Critical couplings of the tail 1/r⁷ + 4/r¹⁴ outside a hard core, from Birman–Schwinger traces

In the continuum in three dimensions, H = −∇² − g v(r) (ħ = 1, mass ½), with v(r) = 1/r⁷ + 4/r¹⁴ outside a hard core at r = 1, where the wavefunction vanishes. Bound states with ℓ = 0 appear at couplings g₁ < g₂ < …. Bound the first two from the sums Tₙ = Σⱼ gⱼ⁻ⁿ, then repeat for ℓ = 1 and for ℓ = 2.

Bounds are rounded outwards (lower ones down, upper ones up). Percentages come from the printed numbers.

At zero energy the decaying radial function is f/r, with f″ = −g v f and f(∞) = 1. It fits the core when the Jost function D(g) = f(1) vanishes. In f = Σ(−g)ⁿfₙ, with f₀ = 1, the step from v fₙ to fₙ₊₁ turns r^(−p) into r^(2−p)/((p − 2)(p − 1)). With D = Σ(−g)ⁿdₙ:

v f₀ = 1/r⁷ + 4/r¹⁴
f₁ = 1/(30r⁵) + 1/(39r¹²)
d₁ = 1/30 + 1/39 = 23/390 ≈ 0.05897436
v f₁ = 1/(30r¹²) + 31/(195r¹⁹) + 4/(39r²⁶)
f₂ = 1/(3300r¹⁰) + 31/(59670r¹⁷) + 1/(5850r²⁴)
d₂ = 1/3300 + 31/59670 + 1/5850 = 6521/6563700 ≈ 0.0009934945
d₃ ≈ 7.783283×10⁻⁶, d₄ ≈ 3.506519×10⁻⁸, d₅ ≈ 1.024139×10⁻¹⁰, d₆ ≈ 2.094636×10⁻¹³

Decimals are shown rounded, and later steps use unrounded values. D is the determinant Π(1 − g/gⱼ) of a positive kernel, so T₁ = d₁, T₂ = d₁T₁ − 2d₂, and so on by Newton's identities:

T₂ = 529/152100 − 6521/3281850 = 127223/85328100 ≈ 0.0014909860
T₃ = 2926129/33277959000 − 149983/2559843000 + 123276211/5279529112000 ≈ 0.000052689089
T₄ ≈ 3.1073052×10⁻⁶ − 1.4812864×10⁻⁶ + 4.5901414×10⁻⁷ − 1.4026075×10⁻⁷ ≈ 1.9447722×10⁻⁶
T₅ ≈ 7.2394263×10⁻⁸, T₆ ≈ 2.6998801×10⁻⁹

Positivity means Tₙ^(−1/n) < g₁ < Tₙ₋₁/Tₙ. By Bonferroni's inequalities, the first zero of D cut off at order n is a lower bound for odd n and an upper one for even n. A validated node count gives 26.799165 < g₁ < 26.799166, and brackets give each printed bound's relative error, from the middle of that interval.

n | Tₙ^(−1/n) | Tₙ₋₁/Tₙ | zero at order n
1 | 16.9 (37%) | none | 16.9 (37%)
2 | 25.89 (3.4%) | 39.6 (48%) | none
3 | 26.67 (0.48%) | 28.3 (5.6%) | 26.06 (2.8%)
4 | 26.778 (0.079%) | 27.10 (1.1%) | 26.868 (0.26%)
5 | 26.7953 (0.014%) | 26.864 (0.24%) | 26.7954 (0.014%)
6 | 26.79842 (0.0028%) | 26.814 (0.055%) | 26.79932 (0.00058%)

Four traces also define a 2×2 Ritz problem, (T₁ − gT₂)(T₃ − gT₄) = (T₂ − gT₃)², or g² − 292.6033g + 7160.744 = 0. Its roots G₁ ≈ 26.956 and G₂ ≈ 265.65 give g₁ ≤ 26.96, 1.9 times closer than T₃/T₄, and g₂ ≤ 266. Taking G₂⁻⁴ ≈ 2.008×10⁻¹⁰ out of T₄ raises that trace's bound from 26.77828 to g₁ ≥ 26.77897, which removes 3.3% of its error. Taking G₁⁻² ≈ 0.0013762 out of T₂ gives g₂ ≥ 93, which is 19% below the node count's g₂ ≈ 114.44.

For ℓ = 1, the divisor is (p − 2)(p + 1):
v f₀ = 1/r⁷ + 4/r¹⁴
f₁ = 1/(40r⁵) + 1/(45r¹²)
d₁ = 1/40 + 1/45 = 17/360 ≈ 0.04722222
v f₁ = 1/(40r¹²) + 11/(90r¹⁹) + 4/(45r²⁶)
f₂ = 1/(5200r¹⁰) + 11/(30600r¹⁷) + 1/(7290r²⁴)
d₂ = 1/5200 + 11/30600 + 1/7290 = 44399/64443600 ≈ 0.0006889590
d₃ ≈ 4.852544×10⁻⁶, d₄ ≈ 2.009229×10⁻⁸
T₂ = 289/129600 − 44399/32221800 = 219629/257774400 ≈ 0.0008520202
T₃ = 219629/5458752000 − 44399/1364688000 + 7921817/544169340000 ≈ 0.00002225774
T₄ ≈ 1.0510601×10⁻⁶ − 5.870070×10⁻⁷ + 2.291479×10⁻⁷ − 8.03692×10⁻⁸ ≈ 6.128318×10⁻⁷
Then g² − 373.0739g + 12159.56 = 0, so 35.741 ≤ g₁ ≤ 36.09 and, from T₂, 109 ≤ g₂ ≤ 337.

For ℓ = 2, the divisor is (p − 2)(p + 3):
v f₀ = 1/r⁷ + 4/r¹⁴
f₁ = 1/(50r⁵) + 1/(51r¹²)
d₁ = 1/50 + 1/51 = 101/2550 ≈ 0.03960784
v f₁ = 1/(50r¹²) + 127/(1275r¹⁹) + 4/(51r²⁶)
f₂ = 1/(7500r¹⁰) + 127/(476850r¹⁷) + 1/(8874r²⁴)
d₂ = 1/7500 + 127/476850 + 1/8874 ≈ 0.0005123532
d₃ ≈ 3.290810×10⁻⁶, d₄ ≈ 1.264271×10⁻⁸
T₂ = 10201/6502500 − 1062773/1037148750 = 125397/230477500 ≈ 0.0005440748
T₃ ≈ 0.00002154963 − 0.00002029321 + 9.872430×10⁻⁶ ≈ 0.00001112885
T₄ ≈ 4.407899×10⁻⁷ − 2.787585×10⁻⁷ + 1.303419×10⁻⁷ − 5.057084×10⁻⁸ ≈ 2.418025×10⁻⁷
Then g² − 457.0175g + 18783.95 = 0, so 45.097 ≤ g₁ ≤ 45.67 and, from T₂, 124 ≤ g₂ ≤ 412.

In these two cases node counts give g₁ ≈ 35.784 and 45.172, and g₂ ≈ 137.09 and 159.53, so g₂/g₁ goes from 4.27 to 3.83 and 3.53. Bargmann's 1/T₁ now falls short of g₁ by 41% and 44%, and T₂^(−1/2) by 4.3% and 5.1%. Since 45.67 < 93, the first ℓ = 2 level binds before the second ℓ = 0 level.